Raising a lower bound with T1 and T2 operators, a few at a time: 5 electrons in 5 orbitals of CH₃O···H···SiH₃ with H1 1.36 Å from O and 1.58 Å from Si, with one electron added

The reacting complex CH₃O···H···SiH₃, with H1 1.36 Å from O and 1.58 Å from Si, in a straight line. Bond lengths in Å: O–C 1.41. We keep 5 electrons in 5 localized ROHF/cc-pVDZ orbitals of the doublet, and freeze the other 30. Filled in the mean field: 1 = σ(O–C), 2 = σ(O–H1–Si). Half filled: 3 = p(O) + sp(Si). Empty: 4 = σ*(H1–Si), 5 = σ*(O–C).

Let a_p and b_p remove an up and a down electron from orbital p, and E_pq = a_p†a_q + b_p†b_q. Then H = Σ h_pq E_pq + ½ Σ (pq|rs) (E_pq E_rs − δ_qr E_ps) is defined by these rounded integrals, with h_pq = h_qp and (pq|rs) = (qp|rs) = (rs|pq). Any others are set to zero. That can drop small repulsion integrals, apart from their mean field, which we add to h. With that and the rounding, this H is only a model of the active space. Energies are in millihartree.
h11 = −2960, h22 = −2102, h33 = −2280, h44 = −1284, h55 = −1707, h12 = −81, h13 = 59, h14 = 22, h15 = −327, h23 = 341, h24 = −208, h25 = 7, h34 = −244, h35 = −9, h45 = −2
(11|11) = 829, (11|22) = 314, (11|33) = 573, (11|44) = 286, (11|55) = 691, (22|22) = 542, (22|33) = 385, (22|44) = 492, (22|55) = 281, (33|33) = 622, (33|44) = 355, (33|55) = 493, (44|44) = 484, (44|55) = 258, (55|55) = 656
(12|12) = 7, (13|13) = 45, (14|14) = 5, (15|15) = 177, (23|23) = 86, (24|24) = 112, (25|25) = 4, (34|34) = 50, (35|35) = 23, (45|45) = 4
(11|12) = 11, (11|13) = −2, (11|14) = −4, (11|15) = 101, (11|23) = −133, (11|24) = 21, (11|25) = −6, (11|34) = 113, (11|45) = 10, (22|12) = 2, (22|13) = −25, (22|14) = −9, (22|15) = 46, (22|23) = 35, (22|24) = 107, (22|25) = 10, (22|34) = 14, (22|35) = 4, (22|45) = 3, (33|12) = 8, (33|13) = −13, (33|14) = −2, (33|15) = 150, (33|23) = −126, (33|24) = 28, (33|25) = −5, (33|34) = 114, (33|35) = 11, (33|45) = 13, (44|13) = −21, (44|14) = −8, (44|15) = 46, (44|23) = 29, (44|24) = 100, (44|25) = 9, (44|34) = 8, (44|35) = 5, (44|45) = 3, (55|12) = 6, (55|13) = 6, (55|15) = 28, (55|23) = −108, (55|24) = 18, (55|25) = −7, (55|34) = 93, (55|45) = 12
(12|13) = −16, (12|14) = −4, (12|23) = −6, (12|25) = 3, (12|34) = 2, (12|35) = −10, (12|45) = −3, (13|14) = 13, (13|15) = −7, (13|23) = 4, (13|24) = −7, (13|25) = −9, (13|34) = −2, (13|35) = 27, (13|45) = 9, (14|24) = −4, (14|25) = −3, (14|35) = 9, (14|45) = 3, (15|23) = −48, (15|24) = −2, (15|25) = −3, (15|34) = 44, (15|35) = 12, (15|45) = 4, (23|24) = −2, (23|25) = 6, (23|34) = −53, (23|45) = −5, (24|25) = 2, (24|34) = 19, (24|45) = 5, (25|34) = −3, (25|35) = −7, (25|45) = −3, (34|45) = 5, (35|45) = 8

Here we add one electron, and keep the same orbitals and geometry.

E₀ is the lowest energy of this finite-basis H for 6 electrons with total spin 0. ⟨H⟩ is linear in the moments γ_pq = ⟨E_pq⟩ and Γ(pq|rs) = ⟨E_pq E_rs⟩ − δ_qr γ_ps, the spin-free one- and two-electron reduced density matrices (RDMs). As H is real, we can take the state to be real, with γ_pq = γ_qp and Γ(pq|rs) = Γ(rs|pq) = Γ(qp|sr). Minimizing ⟨H⟩ over all values of the moments that meet a chosen set of necessary conditions is a semidefinite program, and gives a lower bound (the variational 2-RDM method, or bootstrap).

Our operators are the excitations E_pq, the triplet excitations M_pq = √6 b_p†a_q, the singlet pairs S_pq = b_q a_p + b_p a_q, the triplet pairs T_pq = √6 a_q a_p, the hole pairs S† and T†, and c_p = √2 a_p and c†. The square roots only clear fractions. Averaging a state over all directions of its spin leaves γ and Γ unchanged, so we always do so, for trial states too. Then γ and Γ determine the averages of our operators' products, through ⟨a_p†a_q⟩ = γ_pq/2, ⟨a_p†b_r†b_s a_q⟩ = [2Γ(pq|rs) + Γ(ps|rq)]/6 and ⟨a_p†a_r†a_s a_q⟩ = [Γ(pq|rs) − Γ(ps|rq)]/6, and the same with a and b exchanged.

The N-representability conditions that we impose are:
- Sum rules, two for the number of electrons and one for the total spin: Σ γ_pp = 6, Σ_r Γ(pq|rr) = 5γ_pq and Σ_r Γ(pr|rq) = −γ_pq.
- The square O†O has ⟨O†O⟩ ≥ 0 for every real combination O of the operators in a chosen basis, so that their moment matrix ⟨A†B⟩ is positive semidefinite. It has a block for each type of operator, and the constant 1 counts as type E. Complete blocks give the P (S, T), Q (S†, T†) and G (E, M) conditions.

For a cubic operator O, the three-body terms cancel in the anticommutator {O†, O} = O†O + OO†, which we take as its square. So ⟨{O†, O}⟩ ≥ 0 is one more condition on the same moments (Erdahl). Cubic operators in the basis get blocks of their own, with entries ⟨{A†, B}⟩. The blocks Ec and Ma hold the products E_pq c_r (spin 1/2) and M_pq a_r (spin 3/2), and if complete they give the T2 condition. Sc and Ta hold S_pq c_r (spin 1/2) and T_pq a_r (spin 3/2), and give T1. Not all are independent, as S_pq c_r + S_qr c_p + S_rp c_q = 0. As in the T2′ condition, block Ec can also take linear operators L′ and L″, through ⟨(O + L′)†(O + L′) + (O + L″)(O + L″)†⟩ ≥ 0.

This H is small enough to diagonalize, so we do that first. To make a trial state, we take the main kets of the exact lowest state, and optimize and round their amplitudes. This trial state, which we don't normalize, gives an upper bound. In its kets, pq creates the singlet pair a_p†b_q† + a_q†b_p†, and pp creates a_p†b_p†.
ψ = 1000|11 22 33⟩ − 207|11 22 34⟩ − 99|15 22 33⟩ − 82|22 33 55⟩ − 70|11 33 44⟩ − 59|11 24 33⟩ − 23|11 22 44⟩ + 20|22 34 55⟩ − 19|11 22 55⟩ − 14|11 23 44⟩ + 13|14 22 33⟩ + 12|13 22 45⟩ + 11|11 25 33⟩ + 8|15 24 33⟩ + 7|13 22 55⟩ + 7|15 22 44⟩ + 7|15 33 44⟩ − 6|11 22 35⟩ + 6|33 44 55⟩ − 5|11 23 55⟩ + 5|24 33 55⟩ + 4|11 22 45⟩ − 4|12 33 44⟩ − 3|11 23 45⟩ − 3|12 33 45⟩ − 3|12 33 55⟩ − 3|15 22 34⟩ − 3|15 23 44⟩ − 3|22 33 44⟩ + 3|22 44 55⟩ + 2|11 24 55⟩ + 2|12 34 55⟩ + 2|13 25 44⟩ − 2|14 22 55⟩ + 2|22 33 45⟩ + 2|23 44 55⟩
Its energy is U ≈ −7984.819, and its correlation energy, counted from the determinant of its most occupied natural orbitals, is 36. The orbitals hold 1.97, 1.98, 1.92, 0.10 and 0.03 electrons. By the gap we mean U minus the lower bound, and by a gain or loss a rise or fall of the lower bound. We also use E₀ to judge our progress and decide when to stop.

We start with every linear and quadratic operator in the basis. The bound is then −7986.184.

At each step we look for single operators or small groups that would rule out the current minimizer, and shortlist them, mainly by cheap estimates that use ψ. We try each candidate by solving again, and keep the one that raises the bound most per operator. Those that we show or work through are picked afterwards: the winner, and a sample that favours large gains and violations. Choices are made before rounding, and ties or very near ties are broken arbitrarily. Gains, losses and computed bounds follow from the rounded gaps, so a very small gain or loss shows as zero. Moments, matrix entries, weights and other diagnostics are each rounded from unrounded values, so they can disagree in the last digits, or show as zero when small. Numbers are computed in floating point unless they are called proved. Proved bounds are rounded outwards, and the windows between them come from the printed numbers, as do percentages. By the minimizer we mean the optimal moments, taken near their analytic centre if they aren't unique.

The dual solution is a certificate: it writes ⟨H⟩ as the bound plus nonnegative terms, such as weighted squares. A term's slack is its value in ψ, so the slacks add up to the gap and show where the bound, or ψ, falls short. In a tight certificate, an operator's square can therefore have a large weight only if the operator nearly annihilates ψ. A certificate's split into squares isn't unique, so squares that we quote in different places can come from different splits.

Step 1. The gap is 1.365. We try 25 candidates, and show 5.
Slack in each block or other part of the certificate, leaving out any that rounds to zero: E 0.78, M 0.14, S 0.13, S† 0.10, T† 0.22.
Terms with most slack, taking at most one from each block: the square of E31 + 0.89 E45 − 0.57 E13 + 1.01 + … with weight 49 has 0.33; the square of T15† + 0.17 T35† − 0.09 T34† + 0.08 T12† + … with weight 144 has 0.19.
Gains from some candidates: M23a4 and M42a3 → 0.058; M23a5, M31a2 and M41a5 → 0.015; S22c3, S24c3 and S44c3 → 0.116; S22c3 and S44c3 → 0.082; S22c4 and S44c3 → 0.071.
A larger group can help where its members can't. So when progress is slow, we may also add many of a block's operators at once, and repeatedly drop those that the certificate needs least. Of the groups along the way that are small enough for one step (never over 14) and keep over 15% of the gain that the pruning starts with, we take the one that gains most per operator. Blocks that are hardly violated or lack fewer than four operators are left out. A dash means that the operators added gain too little to be worth pruning, or that pruning left no such group. In block Ec the pruning starts from only 64 of the missing operators.
block | lowest eigenvalue if complete | missing operators | gain from all | group left by pruning | its gain | per operator
Ec | −0.015 | 135 | 1.320 | – | – | –
Ma | −0.010 | 50 | 1.177 | M11a5, M12a5, M13a4, M21a4, M23a4, M23a5, M24a5, M31a4, M32a5, M34a5, M41a2, M42a3, M51a2 | 0.265 | 0.020
Sc | −0.016 | 50 | 1.027 | S22c4, S33c2, S44c2, S44c3 | 0.182 | 0.046
We keep S22c4, S33c2, S44c2 and S44c3.

In tables, O combines the new operators, and perhaps some already in the basis, so that its square has a negative average at the minimizer.

Steps 2 and 3, showing only what we keep:
step | gap | add | O | ⟨{O†, O}⟩ | in ψ | gain
2 | 1.183 | S12c4 | S44c3 − 0.34 S22c4 + 0.1 S12c4 + 0.01 S33c2 | −0.0015 | 0.0065 | 0.043
3 | 1.140 | S22c3 | S44c3 − 0.16 S22c4 + 0.1 S12c4 + 0.04 S22c3 + 0.01 S33c2 | −0.0013 | 0.0050 | 0.032

If a square averages to −v at the minimizer, forcing it up to zero should raise the bound by about kv²/2, where k is its stiffness. A new operator often gains more than that, since it allows other squares too. One extra solve gives the stiffness of every square: 1/k = gᵀ(∇²Φ)⁻¹g, where g is the gradient of that average with respect to the independent moments, and Φ = −μ Σ log det is the interior-point solver's barrier, summed over the blocks and scalar inequalities, at the central path's point with μ = gap/200.

Step 4. The gap is 1.108. We try 60 candidates, and show 10.
The minimizer has γ44 = 0.0965 (0.0952 in ψ). For A = S44c2, B = S22c5, C = S22c4 and D = S33c2,
⟨{A†, A}⟩ = 8 − 4γ22 − 8γ44 + 4Γ(22|44) + 4Γ(44|44) = 0.00713
⟨{A†, B}⟩ = −4Γ(24|54) = 0.0116, ⟨{B†, B}⟩ = 8 − 8γ22 − 4γ55 + 4Γ(22|22) + 4Γ(22|55) = 0.155
⟨{A†, C}⟩ = 4γ24 − 4Γ(22|24) − 4Γ(24|44) = 0.0213, ⟨{B†, C}⟩ = −4γ45 + 4Γ(22|45) = −0.005, ⟨{C†, C}⟩ = 8 − 8γ22 − 4γ44 + 4Γ(22|22) + 4Γ(22|44) = 0.32
⟨{A†, D}⟩ = 4Γ(34|34) = −0.2023, ⟨{B†, D}⟩ = −4Γ(23|53) = −0.006, ⟨{C†, D}⟩ = −4Γ(23|43) = 0.01, ⟨{D†, D}⟩ = 8 − 4γ22 − 8γ33 + 4Γ(22|33) + 4Γ(33|33) = 7.30
So O = A − 0.1B − 0.07C + 0.03D has ⟨{O†, O}⟩ = −0.00070, against 0.0019 in ψ.
Adding S22c5 would give the enlarged matrix the lowest eigenvalue −0.00092, whose eigenvector's square has stiffness 27000, which suggests a gain of 0.011. It gains 0.022.
Gains from other candidates: S14c5, S45c1 and S55c4 → 0.053; S14c5, S55c3 and S55c4 → 0.064; S14c5 and S55c4 → 0.038; S33c5 and S55c1 → 0.003; S34c2 → 0.008; S35c4 → 0.019; S44c5 → 0.021; S55c2 → 0.013; S55c4 → 0.001.
We keep S22c5, which takes three electrons from σ(O–H1–Si) and σ*(O–C). Since S22c5 takes an electron from the nearly empty σ*(O–C), and its adjoint puts an electron into the nearly full σ(O–H1–Si), both nearly annihilate ψ, and its square averages to only 0.16 there. The new certificate has S22c5 in the square of S44c2 + 0.7 S44c3 − 0.22 S22c4 − 0.06 S22c5 + …, with weight 36, and its cross terms with S22c5 supply 3.6 of the coefficient 6 of Γ(22|45) in ⟨H⟩.

Step 5. The gap is 1.086. We try 63 candidates, and show 6.
Gains from some candidates: M11a3, M31a5 and M33a4 → 0.008; S12c5 and S25c1 → 0.001; S14c5, S55c3 and S55c4 → 0.058; S14c5 and S55c4 → 0.035; S35c1, S55c3 and S55c4 → 0.039; S55c3 and S55c4 → 0.010.
We again add many operators at once and prune them. In block Ec the pruning starts from only 64 of the missing operators.
block | lowest eigenvalue if complete | missing operators | gain from all | group left by pruning | its gain | per operator
Ec | −0.0082 | 135 | 1.041 | – | – | –
Ma | −0.0069 | 50 | 0.899 | M11a3, M11a5, M12a5, M13a4, M21a4, M23a4, M31a4, M31a5, M34a5, M41a2, M41a5, M42a3, M51a2, M51a3 | 0.145 | 0.010
Sc | −0.0075 | 43 | 0.748 | S11c2, S11c3, S33c4, S35c1, S44c1, S55c2, S55c3, S55c4 | 0.116 | 0.015
We keep S14c5, S55c3 and S55c4.

Step 6. The gap is 1.028. We try 47 candidates.
As a check, we then solve for each operator not yet in block Sc, with these gains: S11c2 → 0.007; S11c3 → 0.024; S11c4 → 0.008; S11c5 → 0.006; S12c3 → 0.004; S12c5 → 0.004; S13c2 → 0.001; S13c4 → 0.009; S13c5 → 0.001; S14c2 → 0.001; S14c3 → 0.004; S15c2 → 0.002; S15c3 → 0.003; S15c4 → 0.053; S22c1 → 0.006; S23c1 → 0.002; S23c4 → 0.004; S23c5 → 0.002; S24c1 → 0.001; S24c3 → 0.028; S24c5 → 0.014; S25c1 → 0.002; S25c3 → 0.002; S25c4 → 0.001; S33c1 → 0.004; S33c4 → 0.009; S33c5 → 0.004; S34c1 → 0.007; S34c2 → 0.015; S34c5 → 0.012; S35c1 → 0.015; S35c2 → 0.001; S35c4 → 0.011; S44c1 → 0.003; S44c5 → 0.018; S45c1 → 0.053; S45c2 → 0.011; S45c3 → 0.009; S55c1 → 0.008; S55c2 → 0.024.
The best of these is also the best of our candidates. We keep S15c4, which takes three electrons from σ(O–C), σ*(H1–Si) and σ*(O–C). Since S15c4 takes an electron from the nearly empty σ*(O–C), and its adjoint puts an electron into the nearly full σ(O–C), both nearly annihilate ψ, and its square averages to only 0.073 there. The new certificate has S15c4 in the square of S14c5 − 0.84 S44c2 + 0.46 S15c4 − 0.17 S55c3 + …, with weight 54.

Step 7. The gap is 0.975. We try 43 candidates, and show 9.
Slack by part: E 0.53, M 0.08, S 0.02, S† 0.07, T† 0.12, Sc 0.16.
The minimizer has γ55 = 0.0348 (0.0335 in ψ) and Γ(13|35) = 0.1502 (0.1530 in ψ; coefficient 54 in ⟨H⟩, counting every term with this moment). For A = S15c4, B = S35c1, C = S55c3 and D = S55c4,
⟨{A†, A}⟩ = 4 − 2γ11 − 2γ44 − 2γ55 + Γ(11|44) + 2Γ(11|55) + 2Γ(15|51) + Γ(44|55) = 0.07374
⟨{A†, B}⟩ = γ34 + Γ(13|41) − Γ(34|55) − Γ(35|54) = −0.00938, ⟨{B†, B}⟩ = 4 − 2γ11 − 2γ33 − 2γ55 + Γ(11|33) + Γ(11|55) + 2Γ(33|55) + 2Γ(35|53) = 0.01834
⟨{A†, C}⟩ = 2Γ(15|43) = 0.15580, ⟨{B†, C}⟩ = 2γ15 + 2Γ(13|35) − 2Γ(15|55) = −0.04361, ⟨{C†, C}⟩ = 8 − 4γ33 − 8γ55 + 4Γ(33|55) + 4Γ(55|55) = 0.36258
⟨{A†, D}⟩ = −4γ15 + 2Γ(15|44) + 4Γ(15|55) = 0.6934, ⟨{B†, D}⟩ = 2Γ(14|35) = −0.0417, ⟨{C†, D}⟩ = −4γ34 + 4Γ(34|55) = 1.4352, ⟨{D†, D}⟩ = 8 − 4γ44 − 8γ55 + 4Γ(44|55) + 4Γ(55|55) = 7.43
So O = A − B − 0.67C + 0.03D has ⟨{O†, O}⟩ = −0.00051, against 0.0034 in ψ.
Adding S35c1 would give eigenvalue −0.0015 and stiffness 11000, so we expect 0.012. It gains 0.025.
Other candidates:
add | lowest eigenvector of the enlarged matrix | eigenvalue −v | eigenvector's square in ψ | k | kv²/2 | gain
S11c3 | 0.8 S44c3 − 0.4 S55c3 + 0.4 S15c4 − 0.04 S11c3 + … | −0.0026 | 0.0022 | 5600 | 0.019 | 0.053
S12c3 | 0.7 S14c5 − 0.6 S44c2 + 0.3 S15c4 − 0.011 S12c3 + … | −0.000067 | 0.00074 | 730000 | 0.002 | 0.004
S13c4 | 0.8 S14c5 + 0.5 S44c3 + 0.3 S15c4 + 0.06 S13c4 + … | −0.00035 | 0.0012 | 330000 | 0.020 | 0.028
S23c4, S24c3 | 0.6 S24c3 + 0.5 S44c3 − 0.5 S23c4 + 0.3 S14c5 + … | −0.0023 | 0.0014 | 8700 | 0.023 | 0.042
S23c4, S24c3, S35c1 | 0.6 S24c3 + 0.5 S44c3 − 0.4 S35c1 − 0.3 S23c4 + … | −0.0030 | 0.0014 | 7300 | 0.033 | 0.079
S34c1 | 0.8 S14c5 + 0.3 S15c4 − 0.3 S44c2 − 0.03 S34c1 + … | −0.00030 | 0.0010 | 470000 | 0.021 | 0.027
S34c2 | 0.8 S44c3 + 0.4 S14c5 − 0.2 S34c2 − 0.1 S22c4 + … | −0.00047 | 0.0019 | 96000 | 0.011 | 0.023
S55c1 | 0.7 S14c5 + 0.4 S15c4 − 0.4 S55c1 + 0.3 S44c3 + … | −0.00073 | 0.0010 | 24000 | 0.006 | 0.013
We keep S11c3, which takes three electrons from σ(O–C) and p(O) + sp(Si).

Step 8. The gap is 0.922. We try 43 candidates, and show 8.
Terms with most slack: the square of E31 + 0.99 E15 + 0.88 E45 + 0.63 E34 + … with weight 29 has 0.19; the square of S14c5 + 0.7 S44c3 + 0.46 S15c4 − 0.31 S55c3 + … with weight 55 has 0.09; the square of T15† + 0.17 T34† − 0.12 T24† + 0.08 T35† + … with weight 196 has 0.09.
The minimizer has Γ(13|53) = −0.0047 (−0.0035 in ψ; coefficient 54 in ⟨H⟩). For A = M31a5, B = M33a4 and C = M11a3,
⟨{A†, A}⟩ = 3γ33 − 2Γ(11|33) + Γ(11|55) − Γ(13|31) − Γ(15|51) − 2Γ(33|55) − Γ(35|53) = 0.0039
⟨{A†, B}⟩ = Γ(13|54) − Γ(14|53) = −0.0004, ⟨{B†, B}⟩ = 3γ33 − 3Γ(33|33) − Γ(33|44) − 2Γ(34|43) = 0.0035
⟨{A†, C}⟩ = −3Γ(13|53) = 0.0141, ⟨{B†, C}⟩ = Γ(11|34) + 2Γ(13|41) = −0.0102, ⟨{C†, C}⟩ = 3γ11 − 3Γ(11|11) − Γ(11|33) − 2Γ(13|31) = 0.054
So O = A − 0.7B − 0.4C has ⟨{O†, O}⟩ = −0.0022, against 0.0031 in ψ.
Adding M11a3, M31a5 and M33a4 would give eigenvalue −0.0014 and stiffness 23000, so we expect 0.023. They gain 0.016, though none of them helps alone.
Other candidates:
add | eigenvector | −v | in ψ | k | kv²/2 | gain
S11c2 | 0.7 S15c4 − 0.5 S44c2 − 0.4 S55c3 − 0.006 S11c2 + … | −0.00019 | 0.0012 | 86000 | 0.002 | 0.009
S12c3 | 0.9 S14c5 − 0.4 S44c2 − 0.2 S44c3 − 0.017 S12c3 + … | −0.00011 | 0.0010 | 38000 | <0.001 | 0.002
S13c4 | 0.6 S14c5 + 0.5 S44c3 + 0.5 S15c4 + 0.07 S13c4 + … | −0.00048 | 0.00090 | 210000 | 0.024 | 0.038
S24c3 | 0.6 S44c3 + 0.6 S24c3 − 0.3 S55c3 + 0.3 S15c4 + … | −0.0026 | 0.0016 | 7700 | 0.026 | 0.056
S33c4 | 0.7 S15c4 − 0.5 S14c5 + 0.4 S33c4 − 0.3 S55c3 + … | −0.0019 | 0.0034 | 3700 | 0.007 | 0.004
S35c1 | 0.8 S35c1 + 0.4 S44c3 + 0.3 S44c2 − 0.2 S14c5 + … | −0.0010 | 0.0012 | 12000 | 0.006 | 0.010
S55c2 | 0.7 S44c3 + 0.5 S15c4 + 0.4 S14c5 + 0.08 S55c2 + … | −0.00055 | 0.0011 | 110000 | 0.017 | 0.035
We keep S24c3, which takes three electrons from σ(O–H1–Si), p(O) + sp(Si) and σ*(H1–Si). The new certificate has S24c3 in the square of S44c3 + 0.94 S14c5 + 0.37 S15c4 + 0.28 S24c3 + …, with weight 45.

Step 9. The gap is 0.866. We try 43 candidates, and show 9.
The minimizer has γ55 = 0.0348 (0.0335 in ψ) and Γ(35|53) = −0.0321 (−0.0315 in ψ; coefficient 23 in ⟨H⟩). For A = S35c1, B = S14c5, C = S11c3 and D = S44c1,
⟨{A†, A}⟩ = 4 − 2γ11 − 2γ33 − 2γ55 + Γ(11|33) + Γ(11|55) + 2Γ(33|55) + 2Γ(35|53) = 0.01873
⟨{A†, B}⟩ = γ34 − Γ(11|34) − Γ(13|41) − Γ(34|55) − Γ(35|54) = 0.00092, ⟨{B†, B}⟩ = 4 − 2γ11 − 2γ44 − 2γ55 + 2Γ(11|44) + Γ(11|55) + 2Γ(14|41) + Γ(44|55) = 0.0189
⟨{A†, C}⟩ = 2γ15 − 2Γ(11|15) − 2Γ(13|35) − 2Γ(15|33) = 0.3709, ⟨{B†, C}⟩ = 2Γ(14|35) = −0.0425, ⟨{C†, C}⟩ = 8 − 8γ11 − 4γ33 + 4Γ(11|11) + 4Γ(11|33) = 7.480
⟨{A†, D}⟩ = 4Γ(34|54) = 0.0015, ⟨{B†, D}⟩ = 2γ45 + 2Γ(14|51) − 2Γ(44|45) = −0.011, ⟨{C†, D}⟩ = −4Γ(14|34) = −0.013, ⟨{D†, D}⟩ = 8 − 4γ11 − 8γ44 + 4Γ(11|44) + 4Γ(44|44) = 0.15
So O = A − 0.2B − 0.05C − 0.03D has ⟨{O†, O}⟩ = −0.00025, against 0.0017 in ψ.
Adding S35c1 and S44c1 would give eigenvalue −0.0018 and stiffness 13000, so we expect 0.021. They gain 0.034, and separately they gain 0.017 and 0.017.
Other candidates:
add | eigenvector | −v | in ψ | k | kv²/2 | gain
M31a5, M51a5 | 0.8 M51a5 + 0.6 M31a5 | −0.00015 | 0.0011 | 9500 | <0.001 | 0.000
S13c4 | 0.6 S14c5 + 0.6 S44c3 + 0.4 S15c4 + 0.07 S13c4 + … | −0.00051 | 0.00079 | 240000 | 0.031 | 0.049
S22c1 | 0.8 S14c5 − 0.5 S44c2 + 0.2 S15c4 − 0.006 S22c1 + … | −0.00018 | 0.00052 | 260000 | 0.004 | 0.014
S25c1, S55c1 | 0.6 S14c5 + 0.5 S15c4 − 0.5 S55c1 − 0.3 S55c3 + … | −0.0019 | 0.00064 | 10000 | 0.018 | 0.038
S34c1 | 0.6 S14c5 + 0.5 S15c4 + 0.4 S44c3 − 0.04 S34c1 + … | −0.00045 | 0.00070 | 310000 | 0.031 | 0.046
S45c2 | 0.7 S44c2 − 0.4 S15c4 − 0.4 S45c2 + 0.3 S44c3 + … | −0.0014 | 0.0012 | 7700 | 0.008 | 0.014
S55c1 | 0.6 S14c5 + 0.5 S15c4 − 0.4 S55c1 − 0.3 S55c3 + … | −0.0012 | 0.00073 | 13000 | 0.009 | 0.018
S55c2 | 0.7 S44c3 + 0.5 S14c5 + 0.5 S15c4 + 0.09 S55c2 + … | −0.00065 | 0.0010 | 150000 | 0.032 | 0.057
We keep S55c2, which takes three electrons from σ(O–H1–Si) and σ*(O–C).

Step 10. The gap is 0.809. We try 41 candidates, and show 10.
The minimizer has γ14 = 0.0242 (0.0224 in ψ; coefficient 44 in ⟨H⟩) and Γ(11|44) = 0.1845 (0.1869 in ψ). For A = S14c5, B = S11c5, C = S55c4 and D = S11c3,
⟨{A†, A}⟩ = 4 − 2γ11 − 2γ44 − 2γ55 + 2Γ(11|44) + Γ(11|55) + 2Γ(14|41) + Γ(44|55) = 0.01921
⟨{A†, B}⟩ = −4γ14 + 4Γ(11|14) + 2Γ(14|55) = −0.00137, ⟨{B†, B}⟩ = 8 − 8γ11 − 4γ55 + 4Γ(11|11) + 4Γ(11|55) = 0.0039
⟨{A†, C}⟩ = 2γ15 − 2Γ(14|45) − 2Γ(15|44) − 2Γ(15|55) = −0.3667, ⟨{B†, C}⟩ = −4Γ(14|15) = −0.0100, ⟨{C†, C}⟩ = 8 − 4γ44 − 8γ55 + 4Γ(44|55) + 4Γ(55|55) = 7.44
⟨{A†, D}⟩ = 2Γ(14|35) = −0.047, ⟨{B†, D}⟩ = −4γ35 + 4Γ(11|35) = −0.042, ⟨{C†, D}⟩ = 0, ⟨{D†, D}⟩ = 8 − 8γ11 − 4γ33 + 4Γ(11|11) + 4Γ(11|33) = 7.48
So O = A + 0.5B + 0.05C + 0.01D has ⟨{O†, O}⟩ = −0.00037, against 0.0033 in ψ.
Adding S11c5 would give eigenvalue −0.0011 and stiffness 5300, so we expect 0.003. It gains 0.008.
Other candidates:
add | eigenvector | −v | in ψ | k | kv²/2 | gain
M31a5, M51a5 | 0.8 M51a5 + 0.6 M31a5 | −0.000085 | 0.0011 | 9200 | <0.001 | 0.000
S11c2 | 0.8 S44c3 + 0.4 S44c2 + 0.3 S14c5 + 0.016 S11c2 + … | −0.00057 | 0.0015 | 77000 | 0.013 | 0.022
S12c5 | 0.6 S14c5 − 0.4 S15c4 + 0.4 S12c5 + 0.4 S44c3 + … | −0.0019 | 0.0017 | 12000 | 0.022 | 0.042
S13c4 | 0.6 S14c5 + 0.5 S44c3 + 0.5 S15c4 + 0.08 S13c4 + … | −0.00059 | 0.00055 | 220000 | 0.038 | 0.062
S22c1 | 0.9 S14c5 − 0.5 S44c2 + 0.1 S15c4 − 0.007 S22c1 + … | −0.00022 | 0.00063 | 200000 | 0.005 | 0.016
S23c4 | 0.6 S23c4 + 0.6 S44c3 + 0.3 S15c4 − 0.3 S24c3 + … | −0.00047 | 0.0017 | 6100 | 0.001 | 0.002
S34c1 | 0.6 S14c5 + 0.6 S15c4 + 0.4 S44c3 − 0.04 S34c1 + … | −0.00051 | 0.00043 | 280000 | 0.036 | 0.057
S45c2 | 0.7 S44c2 − 0.4 S15c4 − 0.4 S45c2 + 0.4 S44c3 + … | −0.0015 | 0.0012 | 6400 | 0.007 | 0.013
S55c1 | 0.6 S15c4 + 0.5 S14c5 − 0.5 S55c1 − 0.3 S55c3 + … | −0.0015 | 0.00062 | 9000 | 0.010 | 0.014
We keep S13c4, which takes three electrons from σ(O–C), p(O) + sp(Si) and σ*(H1–Si).

Step 11. The gap is 0.747. We try 41 candidates, and show 6.
add | eigenvector | −v | in ψ | k | kv²/2 | gain
S11c4 | 0.6 S14c5 − 0.6 S15c4 + 0.5 S44c3 − 0.1 S11c4 + … | −0.00052 | 0.0014 | 50000 | 0.007 | 0.015
S12c5 | 0.6 S14c5 − 0.5 S15c4 + 0.4 S12c5 + 0.3 S44c3 + … | −0.0020 | 0.0018 | 11000 | 0.022 | 0.044
S24c5 | 0.5 S44c2 − 0.5 S15c4 + 0.5 S14c5 + 0.2 S24c5 + … | −0.00067 | 0.0013 | 32000 | 0.007 | 0.016
S33c4 | 0.7 S15c4 − 0.4 S14c5 − 0.3 S55c3 + 0.3 S33c4 + … | −0.0017 | 0.0026 | 4200 | 0.006 | 0.006
S34c2 | 0.5 S24c3 − 0.5 S15c4 + 0.4 S14c5 + 0.4 S34c2 + … | −0.00077 | 0.0013 | 8100 | 0.002 | 0.005
S35c4 | 0.7 S14c5 − 0.6 S15c4 + 0.4 S55c3 − 0.2 S35c4 + … | −0.0014 | 0.0011 | 12000 | 0.012 | 0.011
We keep S12c5, which takes three electrons from σ(O–C), σ(O–H1–Si) and σ*(O–C).

Step 12. The gap is 0.703. We try 51 candidates, and show 6.
Gains from some candidates: M21a5, M44a5 and M51a5 → 0.002; S22c1 → 0.019; S33c4 → 0.007; S35c1 → 0.019; S44c1 → 0.018; S55c1 → 0.006.
We again add many operators at once and prune them. In block Ec the pruning starts from only 64 of the missing operators.
block | lowest eigenvalue if complete | missing operators | gain from all | group left by pruning | its gain | per operator
Ec | −0.0069 | 135 | 0.658 | – | – | –
Ma | −0.0065 | 50 | 0.521 | – | – | –
Sc | −0.0059 | 34 | 0.365 | S13c5, S33c4, S35c1, S44c1 | 0.088 | 0.022
We keep S13c5, S33c4, S35c1 and S44c1.

Step 13. The gap is 0.615. We try 41 candidates, and show 5.
Slack by part: E 0.28, M 0.06, S 0.04, S† 0.05, T† 0.08, Sc 0.11.
Terms with most slack: the square of E15 + 0.25 E34 + 0.2 E33 − 0.4 + … with weight 479 has 0.14; the square of T15† + 0.25 T34† + 0.06 T25† + 0.05 T35† + … with weight 189 has 0.06.
Gains from some candidates: M31a5, M51a5 and M53a5 → 0.005; S11c5, S33c5 and S55c1 → 0.036; S11c5 and S55c1 → 0.018; S22c1 → 0.018; S34c5 → 0.016.
We again add many operators at once and prune them. In block Ec the pruning starts from only 64 of the missing operators.
block | lowest eigenvalue if complete | missing operators | gain from all | group left by pruning | its gain | per operator
Ec | −0.0057 | 135 | 0.570 | – | – | –
Ma | −0.0051 | 50 | 0.436 | – | – | –
Sc | −0.0034 | 30 | 0.277 | S22c1, S24c1, S45c2 | 0.055 | 0.018
We keep S22c1, S24c1 and S45c2.

Steps 14 to 20, showing only what we keep:
step | gap | add | O | ⟨{O†, O}⟩ | in ψ | gain
14 | 0.560 | S45c3 | (no short one found with round coefficients and a sizeable violation) | – | – | 0.027
15 | 0.533 | S33c1, S55c1 | S55c1 − 0.4 S35c1 + 0.3 S13c5 + 0.02 S33c1 | −0.00080 | 0.0011 | 0.037
16 | 0.496 | S14c3 | (no short one found with round coefficients and a sizeable violation) | – | – | 0.012
17 | 0.484 | S23c4 | (no short one found with round coefficients and a sizeable violation) | – | – | 0.014
18 | 0.470 | S13c2 | (no short one found with round coefficients and a sizeable violation) | – | – | 0.013
19 | 0.457 | S11c5, S25c1, S25c3, S25c4, S33c5 | (no short one found with round coefficients and a sizeable violation) | – | – | 0.056
20 | 0.401 | S34c5, S44c5 | (no short one found with round coefficients and a sizeable violation) | – | – | 0.025

At steps 2, 15 and 16 we also tried adding many operators at once and pruning them, but got no better small group. With 36 operators added, the bound is −7985.195 and the gap is 0.376. We stop here to keep the program small.

To judge what completing one block would gain, we can add up kv²/2 over the negative eigenvectors that it would have at the last minimizer:
block | lowest eigenvalue | Σ kv²/2 | gain
Ec | −0.0034 | 0.61 | 0.331
Ma | −0.0026 | 0.24 | 0.204
Sc | −0.00072 | 0.028 | 0.038
Ta | 0 | 0 | 0.000
Completing every cubic block would leave a gap of 0.045.

Call an orbital full if it holds over 1.5 electrons in ψ, empty if under 0.5, and otherwise half-full. This is what the bound loses when a whole class of operators is taken out of the basis, leaving aside the constant and any linear operators:
block | takes electrons from | puts them into | operators | loss
Sc | full, full, full | – | 6 | 0.325
Sc | empty, full, full | – | 16 | 0.528
Sc | empty, empty, full | – | 12 | 0.713
Sc | empty, empty, empty | – | 2 | 0.201

The sum-of-squares certificate for the conditions that we chose, rounded to rational numbers and verified in exact arithmetic, proves E₀ ≥ −7985.196. These are some of its main squares:
weight | operator | slack
148 | S14c5 + 0.47 S15c4 + 0.27 S44c3 − 0.21 S44c2 + … | 0.011
51 | S44c3 + 0.43 S44c2 + 0.38 S24c3 − 0.29 S55c1 + … | 0.022
40 | S44c2 + 0.71 S55c1 − 0.17 S23c4 − 0.15 S22c4 + … | 0.023
28 | S35c1 + 0.44 S45c2 − 0.39 S34c5 + 0.25 S25c4 + … | 0.010
18 | S45c2 + 0.84 S55c1 − 0.78 S25c4 + 0.43 S11c5 + … | 0.022
10 | S15c4 − 0.5 S55c3 − 0.27 S55c1 − 0.26 S23c4 + … | 0.008

With the trial state, we have proved −7985.196 ≤ E₀ ≤ −7984.818, a window of 0.378, or 1.1% of ψ's correlation energy. Our earlier diagonalization gave E₀ ≈ −7984.854, so the lower bound is off by 0.342 and the upper by 0.036.